A particle in a convex heptagon

The vertices are A(0, 0), B(4, 0), C(8, 3), D(7, 5), E(5, 6), F(1, 6) and G(0, 3). Bound the lowest eigenvalue λ of the continuum −∇² with hard walls.

Bounds are rounded outwards (lower ones down, upper ones up), and mean energies are rounded up. Gaps and errors come from the printed bounds.

Each side has a linear function d that vanishes on it, and a point's distance from it is d/|∇d|.

side | function | length | value at (3, 3) | length/distance
AB | d₁ = y | 4 | 3 | 4/3
BC | d₂ = 4y + 12 − 3x | 5 | 15 | 5/3
CD | d₃ = 19 − 2x − y | √5 | 10 | 1/2
DE | d₄ = 17 − x − 2y | √5 | 8 | 5/8
EF | d₅ = 6 − y | 4 | 3 | 4/3
FG | d₆ = 3x + 3 − y | √10 | 9 | 10/9
GA | d₇ = x | 3 | 3 | 1

The area is S = 37.5, the perimeter P = 23.634, and the last column adds up to Q = 7.5694. As d₂ + 3d₅ + d₆ = 33, the inradius is R ≤ 33/(5 + 3 + √10) ≤ 2.957. With j = 2.4048255… the first zero of J₀, the classical inequalities for convex regions give:

name | inequality | bound
Hersch | λ ≥ (π/2R)² | 0.2821
Makai | λ ≥ (πP/4S)² | 0.2450
Faber–Krahn | λ ≥ πj²/S | 0.4844
Pólya–Szegő | λ ≤ j²Q/2S | 0.5837
Pólya | λ ≤ (πP/2S)² | 0.9801

Next, |∇ψ|² = (∂yψ)² + (∂xψ)². The longest chords in these directions are 6×(0, 1) (between F and (1, 0)) and 8×(1, 0) (between G and C). On a chord t×v, the squared derivative along v costs at least π²/t², so λ ≥ π²(1/36 + 1/64) ≥ 0.4283.

Barta's bound is the infimum of −∇²φ/φ for a positive φ. With φ = d₁^0.5 d₂^0.6 d₃^0.7 d₄^0.1 d₅^0.9 d₇ that ratio is

0.25/d₁² + 6/d₂² + 1.05/d₃² + 0.45/d₄² + 0.09/d₅² − 2.4/(d₁d₂) + 0.7/(d₁d₃) + 0.2/(d₁d₄) + 0.9/(d₁d₅) − 1.68/(d₂d₃) + 0.6/(d₂d₄) + 4.32/(d₂d₅) + 3.6/(d₂d₇) − 0.56/(d₃d₄) − 1.26/(d₃d₅) + 2.8/(d₃d₇) − 0.36/(d₄d₅) + 0.2/(d₄d₇).

Exact Bernstein coefficients on 19 triangles show it to be at least 0.356. At (3.4, 3.6), where d = (3.6, 16.2, 8.6, 6.4, 2.4, 9.6, 3.4), it is 0.3578. This bound is below Faber–Krahn's.

Crouzeix–Raviart elements prove λ₂ ≥ 1.13, so Temple's bound is mean − variance/(1.13 − mean). The trial states are d₁d₂d₃d₄d₅d₆d₇ times a polynomial. The mean energy and variance below belong to the polynomial that is best for Temple, and Rayleigh's upper bound has its own.

degree | terms | mean | variance | Temple | Rayleigh | gap/Rayleigh | time
0 | 1 | 0.5979 | 0.21437 | 0.1950 | 0.5979 | 67% | 7 ms
1 | 3 | 0.58494 | 0.1993 | 0.2192 | 0.5720 | 62% | 10 ms
2 | 6 | 0.56358 | 0.177 | 0.2510 | 0.5477 | 54% | 10 ms
4 | 15 | 0.5598 | 0.1472 | 0.3016 | 0.5340 | 44% | 20 ms
6 | 28 | 0.5528 | 0.1219 | 0.3416 | 0.5298 | 36% | 40 ms
8 | 45 | 0.5480 | 0.1025 | 0.3718 | 0.5283 | 30% | 60 ms

Lehmann–Goerisch with 926 quintic finite-element functions gives 0.5270163 ≤ λ ≤ 0.5270166. Measured from the latter, Temple's error at degree 8 is about 120 times Rayleigh's. At G, with 161.6°, ψ grows as r^1.11, but these polynomials as r².